Certified correlations of the spin-1 Heisenberg chain with single-ion anisotropy

Each site n ∈ ℤ has a spin Sₙ of length 1 (ħ = 1), and

H = Σₙ [Sₙ·Sₙ₊₁ + 2 (Sᶻₙ)²].

Bound the mean of O = Sₙ·Sₙ₊₁, averaged over n, in every ground state, and then other correlations.

Bounds, including those on probabilities, are rounded outwards (lower ones down, upper ones up). Widths and probabilities come from the printed bounds.

The spectrum of O runs from −2 to 1. A matrix-product state of bond dimension χ = 48 has energy at most U = −0.5324 per site. A ground state of H is a trial state for H + tΣₙO, so if that operator's energy is at least L(t), then t⟨O⟩ ≥ L(t) − U.

For t = 2, that operator is the sum of the translates of

K = 1.5 S₁·S₂ + 1.5 S₂·S₃ − 0.25 (Sᶻ₁)² + 2.5 (Sᶻ₂)² − 0.25 (Sᶻ₃)².

The sectors of K begin at −(15 + 3√17)/8 ≈ −3.4212 for total Sᶻ = 0, −3.352 for ±1, −1.378 for ±2 and 5 for ±3. So ⟨O⟩ ≥ (−3.422 + 0.5324)/2 ≥ −1.445.

For t = −0.5, take

K = 0.25 S₁·S₂ + 0.25 S₂·S₃ + (1/6) (Sᶻ₁)² + (5/3) (Sᶻ₂)² + (1/6) (Sᶻ₃)².

The sectors of K begin at −1/6 for total Sᶻ = 0, −0.021 for ±1, 0.265 for ±2 and 2.5 for ±3. So ⟨O⟩ ≤ (−1/6 + 0.5324)/(−0.5) ≤ −0.731.

Averaged over translations, any state's density matrix on S₁…S₅ has equal marginals on its first and last four spins. Minimizing the energy over all such matrices, at round values of t picked with hindsight from the optimization below, gives:

t | L(t) | ⟨O⟩
−0.5 | −0.140 | ≤ −0.784
−0.2 | −0.3681 | ≤ −0.821
−0.1 | −0.4650 | ≤ −0.674
0.2 | −0.7963 | ≥ −1.320
0.5 | −1.165 | ≥ −1.266
1 | −1.819 | ≥ −1.287

With t optimized for each side, and shown rounded, the interval closes as follows. Each row rests on separate certificates, which are not printed. At infinite t, H drops out, which leaves a bound on O alone, such as an end of its spectrum. Widths are fractions of the operator's spectral range.

cluster | L(0) | best t (lower, upper) | ⟨O⟩ | width | time
S₁S₂ | −1.00001 | ∞, −0.72782 | −2 to −0.619 | 46% | 0.08 s
S₁S₂S₃ | −0.667 | 2.71, −0.488 | −1.443 to −0.731 | 24% | 0.1 s
S₁…S₄ | −0.601 | 0.76, −0.3653 | −1.363 to −0.797 | 19% | 0.2 s
S₁…S₅ | −0.570 | 0.487, −0.2842 | −1.265 to −0.840 | 14% | 0.6 s

Without any U, S₁…S₅ allows −1.437 to 1; with U = −0.24999 (χ = 1), −1.427 to −0.289; with U = −0.446 (χ = 2), −1.367 to −0.613.

The same method bounds other means. The last two columns, from the density matrix that gives L(0) and from the trial state, are uncertified.

operator | spectral range | proved on S₁…S₅ | width | at L(0) | trial state
Sₙ·Sₙ₊₁ | 3 | −1.265 to −0.840 | 14% | −1.080 | −0.989
(Sᶻₙ)² | 1 | 0.153 to 0.367 | 21% | 0.255 | 0.228
SᶻₙSᶻₙ₊₁ | 2 | −0.187 to −0.065 | 6.1% | −0.117 | −0.102
SˣₙSˣₙ₊₁ + SʸₙSʸₙ₊₁ | 2.828 | −1.096 to −0.768 | 12% | −0.963 | −0.887
SᶻₙSᶻₙ₊₂ | 2 | −0.047 to 0.043 | 4.5% | −0.011 | −0.004
SˣₙSˣₙ₊₂ + SʸₙSʸₙ₊₂ | 2.828 | 0.401 to 0.937 | 19% | 0.711 | 0.534
SᶻₙSᶻₙ₊₃ | 2 | −0.072 to 0.044 | 5.8% | −0.011 | −0.005
SˣₙSˣₙ₊₃ + SʸₙSʸₙ₊₃ | 2.828 | −0.937 to −0.278 | 23% | −0.711 | −0.370

These averages over n have consequences. The spin Sₙ has z component 0 with mean probability 63.3 to 84.7%. The signs of ⟨SᶻₙSᶻₙ₊₂⟩ and ⟨SᶻₙSᶻₙ₊₃⟩ stay open.